Weighted clusters for the spin-1/2 XXZ model on the J₁–J₂ face-centred cubic lattice, J = (1, 0.5), Δ = 3

Spins 1/2 sit on the infinite J₁–J₂ face-centred cubic lattice. Its 3D cell has one site (A), and A(1,0,0) is A shifted by (1,0,0) cells. Each cell's nine bonds form two symmetry classes:
class 1, J₁ = 1: A–A(1,0,0), A–A(0,1,0), A–A(0,0,1), A–A(1,−1,0), A–A(1,0,1), A–A(0,1,1) (first neighbours, making a connected net)
class 2, J₂ = 0.5: A–A(1,1,1), A–A(1,−1,1), A–A(1,−1,−1) (second neighbours, making separate nets)
H = Σ J (SˣᵢSˣⱼ + SʸᵢSʸⱼ + Δ SᶻᵢSᶻⱼ) counts each bond once, with Δ = 3 and ħ = 1. Bound the ground-state energy per site, e.

Bounds are rounded outwards (lower ones down, upper ones up), and a tiny safety margin can shift even round values. Gaps and percentages come from the printed numbers.

Let t₁, t₂ be the means of ⟨SˣSˣ + SʸSʸ⟩ over each class and z₁, z₂ those of ⟨SᶻSᶻ⟩ over each class. Then e = 6t₁ + 1.5 t₂ + 18z₁ + 4.5 z₂. One bond splits by its total Sᶻ, with levels −1.25, −0.25, 0.75 in class 1; −0.625, −0.125, 0.375 in class 2. Term by term, e ≥ −6 × 1.25 − 3 × 0.625 = −9.3750.

Any state bounds e from above. These repeat a unit along the given cell vectors, perhaps with commuting or disjoint gates on top, so that interval arithmetic can evaluate them on the infinite lattice.
optimized unit | repeated by | e ≤
two unentangled spins | (1,0,0) (0,1,2) (0,1,0) | −1.125 + 10⁻⁶
two spins with 18 commuting gates exp(−iθSᶻSᶻ), one a bond, in local axes | (1,0,0) (0,1,2) (0,1,0) | −1.2205
one 16-site cluster | (3,−1,0) (1,−2,1) (0,2,2) | −1.1826
one 16-site cluster joined by four 4-site gates | (3,−1,1) (1,1,3) (0,2,0) | −1.2035

For Anderson's cluster bound, spread one cell's total couplings, 6 for t₁, 1.5 for t₂, 18 for z₁ and 4.5 for z₂, over the matching terms in a cluster, to make an operator W. Averaged over its symmetry copies, ⟨W⟩ = e in the ground state, so e ≥ λ for its lowest eigenvalue λ. The weights can be tuned, and other terms added with weights that cancel over equivalent places, since neither changes that average. These are six of 50 clusters tried with tuned weights, each the best trade-off of bound and simplicity in its size range, except V, picked as a weaker contrast:
I, a 5-site simplex: A, A(1,0,0), A(0,0,−1), A(1,−1,0), A(0,−1,−1)
II, a 6-site simplex: A, A(1,0,0), A(0,0,−1), A(1,−1,0), A(0,−1,−1), A(1,−1,−1)
III, A with eight of its 18 neighbours: A, A(−1,0,0), A(0,1,1), A(0,−1,−1), A(0,−1,0), A(0,0,1), A(−1,1,0), A(−1,0,−1), A(1,0,0)
IV, a triangle with nine of its 34 neighbours: A, A(1,0,0), A(0,−1,−1), A(1,−1,−1), A(0,0,−1), A(1,−1,0), A(1,−1,1), A(−1,1,−1), A(0,1,0), A(0,−1,0), A(1,0,1), A(−1,0,−1)
V, a class-2 square with eight of its 49 neighbours: A, A(1,1,1), A(2,0,0), A(1,−1,−1), A(0,1,0), A(0,0,−1), A(1,1,0), A(1,−1,0), A(1,0,1), A(1,0,−1), A(2,−1,0), A(2,0,1)
VI, a 5-site simplex with nine of its 38 neighbours: A, A(1,0,0), A(0,0,−1), A(1,−1,0), A(0,−1,−1), A(1,−1,−1), A(0,1,0), A(0,−1,0), A(1,0,1), A(−1,0,−1), A(1,1,1), A(1,−1,1), A(−1,1,−1), A(−1,−1,−1)

The table has certified lower bounds on e, with the number of free weights in brackets. The gap is from a row's best bound to the best trial state's energy, relative to that energy's magnitude, 1.2205.
cluster | sites | bonds by class | equal weights | tuned weights | added pair terms | added four-site terms | gap | seconds
I | 5 | 8+2 | −1.8751 | −1.8751 (2) | none free | −1.8751 (3) | 54% | 0.1
II | 6 | 12+3 | −1.8751 | none free | none free | none free | 54% | 0.3
III | 9 | 18+6 | −2.2150 | −1.7668 (16) | −1.7565 (22) | not run | 44% | 0.9
IV | 12 | 30+9 | −1.8649 | −1.5477 (28) | −1.5443 (38) | not run | 27% | 7
V | 12 | 24+12 | −2.4217 | none free | none free | none free | 98% | 0.7
VI | 14 | 36+11 | −1.8232 | −1.5012 (18) | −1.4951 (28) | not run | 22% | 20
On VI, tuned weights close 53% of the gap from −1.8232 and added pair terms 1.0%. The 9 sites of III beat the 12 of V by 0.6652.

Number the sites of I from 1 to 5. Equal weights put 0.75 for t₁ on 1–2, 1–3, 1–4, 1–5, 2–3, 2–4, 3–5, 4–5; 0.75 for t₂ on 2–5, 3–4; 2.25 for z₁ on 1–2, 1–3, 1–4, 1–5, 2–3, 2–4, 3–5, 4–5; 2.25 for z₂ on 2–5, 3–4. For total Sᶻ = 1/2, 3/2, 5/2, W's lowest levels are −1.8750, 0.7500, 5.6250. Interval Cholesky factorization proves W ≥ −1.8751, so e ≥ −1.8751.

The best lower bound is the table's entry for VI with added pair terms, whose certificate isn't printed. So −1.4951 ≤ e ≤ −1.2205, which is 0.0955 to 0.3701 below the unentangled state's −1.125.
uncertified mean | optimum of cluster VI | best trial state | difference × coefficient in e
t₁ | −0.0754 | −0.0219 | 0.3210
t₂ | −0.0328 | −0.0162 | 0.0249
z₁ | −0.0474 | −0.0013 | 0.8298
z₂ | −0.0311 | −0.2314 | −0.9014
The last column adds up to 0.2743, which differs from cluster VI's gap of 0.2746 owing to rounding.

Retuning cluster IV, without added terms, at other values of Δ gives these bounds, beside its uncertified means:
Δ | e ≥ | t₁ | t₂ | z₁ | z₂
0 | −0.6283 | −0.08 | −0.09 | −0.03 | −0.03
1 | −0.9042 | −0.08 | −0.09 | −0.04 | −0.05
2 | −1.2181 | −0.07 | −0.09 | −0.04 | −0.05
4 | −1.8864 | −0.07 | −0.08 | −0.05 | −0.05
5 | −2.2313 | −0.06 | −0.07 | −0.05 | −0.04
7 | −2.9335 | −0.06 | −0.07 | −0.05 | −0.04
Used as a trial state at another Δ, the original ground state has energy e + (6z₁ + 1.5 z₂)(Δ − 3), which can't be below that row's bound. Since e ≤ −1.2205, Δ = 7 gives 6z₁ + 1.5 z₂ ≥ (−2.9335 + 1.2205)/4 ≥ −0.429 and Δ = 0 gives 6z₁ + 1.5 z₂ ≤ (−0.6283 + 1.2205)/(−3) ≤ −0.197.